The low levels of an electron and 7 charges in a centred trigonal prism

Centre 1 (charge 4) is at (0,0,0); centres 2–4 (charge −0.1) are at height z = 2.4, 3.2 from the z axis, at azimuths 0°, 120° and 240°; centres 5–7 (charge −0.1) are at height z = −2.4, 3.2 from the z axis, at azimuths 0°, 120° and 240°. They are held fixed. An electron in ℝ³, at distances r₁, …, r₇ from them, has H = −½Δ − 4/r₁ + 0.1/r₂ + … + 0.1/r₇ in atomic units. Which levels lie below −0.5, and in what order?

Bounds are rounded outwards (lower ones down, upper ones up). Gaps come from the printed bounds.

The point group D₃h makes the sites within {2–7} equivalent. Its 6 symmetry sectors are named here by a function that belongs to each, about the centroid, (s) being the invariant one and φ the azimuth; (x,y) and (xz) are 2-fold. The second level of (s) is called 2(s). One s orbital on each of the 7 sites spans 2×(s), (x,y), (z) and (xz), and the 21 p orbitals span 2×(s), 4×(x,y), 3×(z), 3×(xz), (sin 3φ) and (z sin 3φ).

Charge 4 alone has shells at −8, −2 and −8/9, and the others add 0.150 at its site. First-order perturbation theory within each shell is uncertified, and its states, described in brackets, needn't resemble the true ones. Matched to each sector's levels by rank, it puts 1(s) (1s) near −7.850, 1(x,y) (2p) near −1.850, 2(s) (2s) near −1.850, 1(z) (2p) near −1.850, 2(x,y) (mostly 3p) near −0.7498, 3(s) (mostly 3s) near −0.7460, 4(s) (mostly 3d) near −0.7435, 2(z) (3p) near −0.7421, 1(xz) (3d) near −0.7375 and 3(x,y) (mostly 3d) near −0.7364.

By Birman–Schwinger, the levels below −(1)²/2 are as many as the eigenvalues above 1 of Σ ZᵢPᵢₙ/n, where Zᵢ is site i's charge and Pᵢₙ projects on its shell n of Sturmians (hydrogen orbitals with exponent 1) in the inner product of −½Δ + 0.5. Past shell N, 0 ≤ 1/n ≤ 1/(N+1). The count is largest with 1/(N+1) for the charge 4 and 0 for the negative ones, and smallest the other way round. The larger count is finite once 4/(N+1) < 1, from N = 4 on. Interval arithmetic gives these numbers of levels in each sector, and of states in all:
N | (s) | (x,y) | (z) | (xz) | others | states | time
2 | ≥2 | ≥1 | ≥1 | ≥0 | ≥0 | ≥5 | 20 ms
3 | ≥4 | ≥3 | ≥2 | ≥1 | ≥0 | ≥14 | 20 ms
4 | 4 | 3 | 2 | 1 | 0 | 14 | 60 ms
So exactly 14 states, not counting spin, lie below −0.5.

Moving the exponent from 1 until a count changes encloses each level E.
level | N=4 (0.3 s) | N=8 (1.2 s) | N=11 (6.1 s) | functions | last gap/(−E)
1(s) | [−8.00, −7.52] | [−8.00, −7.73] | [−7.94, −7.78] | 353 | 2%
2(s) | [−1.95, −1.74] | [−1.876, −1.806] | [−1.872, −1.822] | 353 | 3%
3(s) | [−0.835, −0.711] | [−0.762, −0.740] | [−0.755, −0.743] | 353 | 2%
4(s) | [−0.809, −0.693] | [−0.756, −0.723] | [−0.75, −0.73] | 353 | 3%
1(x,y) | [−1.99, −1.76] | [−1.898, −1.831] | [−1.871, −1.842] | 600 | 2%
2(x,y) | [−0.835, −0.711] | [−0.773, −0.741] | [−0.763, −0.745] | 600 | 2%
3(x,y) | [−0.803, −0.691] | [−0.757, −0.725] | [−0.746, −0.732] | 600 | 2%
1(z) | [−1.99, −1.75] | [−1.897, −1.831] | [−1.870, −1.841] | 339 | 2%
2(z) | [−0.801, −0.692] | [−0.768, −0.727] | [−0.759, −0.735] | 339 | 3%
1(xz) | [−0.829, −0.703] | [−0.756, −0.733] | [−0.7436, −0.7365] | 578 | 1%
Of 35 pairs of levels in different sectors, these columns order 19, 19 and 20. N = 11 proves 1(s) < (2(s), 1(x,y), 1(z), not fully ordered) < (2(x,y), 2(z), 3(s), 4(s), 3(x,y), 1(xz), not fully ordered).

The counts are also what Lehmann's method needs. If (H−λ)(H+0.5) is negative on the span of m independent trial functions of a sector, the top m of its counted levels lie above λ. With Ritz's upper bounds, even-tempered s, p, d and f Gaussians of that symmetry give
1(s) in [−7.85032, −7.84998], 2(s) in [−1.85033, −1.84999], 3(s) in [−0.74762, −0.74686] and 4(s) in [−0.74457, −0.74389] (154 functions, 26 s);
1(x,y) in [−1.85028, −1.85013], 2(x,y) in [−0.75063, −0.75019] and 3(x,y) in [−0.73758, −0.73695] (180 functions, 72 s);
1(z) in [−1.84986, −1.84971] and 2(z) in [−0.74326, −0.74282] (126 functions, 13 s);
1(xz) in [−0.73842, −0.73791] (165 functions, 42 s).
Taking the better of each pair of bounds, 1(s) < (2(s), 1(x,y), overlapping) < 1(z) < 2(x,y) < 3(s) < 4(s) < 2(z) < 1(xz) < 3(x,y).

Among the pairs of levels in different sectors that the first-order estimate orders, these bounds confirm 32 and reverse none.

With all lengths times 1.5, N = 11 gives 1(s) in [−8.0, −7.8], 1(x,y) in [−1.939, −1.882], 2(s) in [−1.917, −1.865], 1(z) in [−1.939, −1.882], 2(x,y) in [−0.809, −0.785], 3(s) in [−0.804, −0.785], 4(s) in [−0.797, −0.770], 2(z) in [−0.807, −0.774], 1(xz) in [−0.803, −0.784] and 3(x,y) in [−0.803, −0.775]. These enclosures don't show that any pair changes order.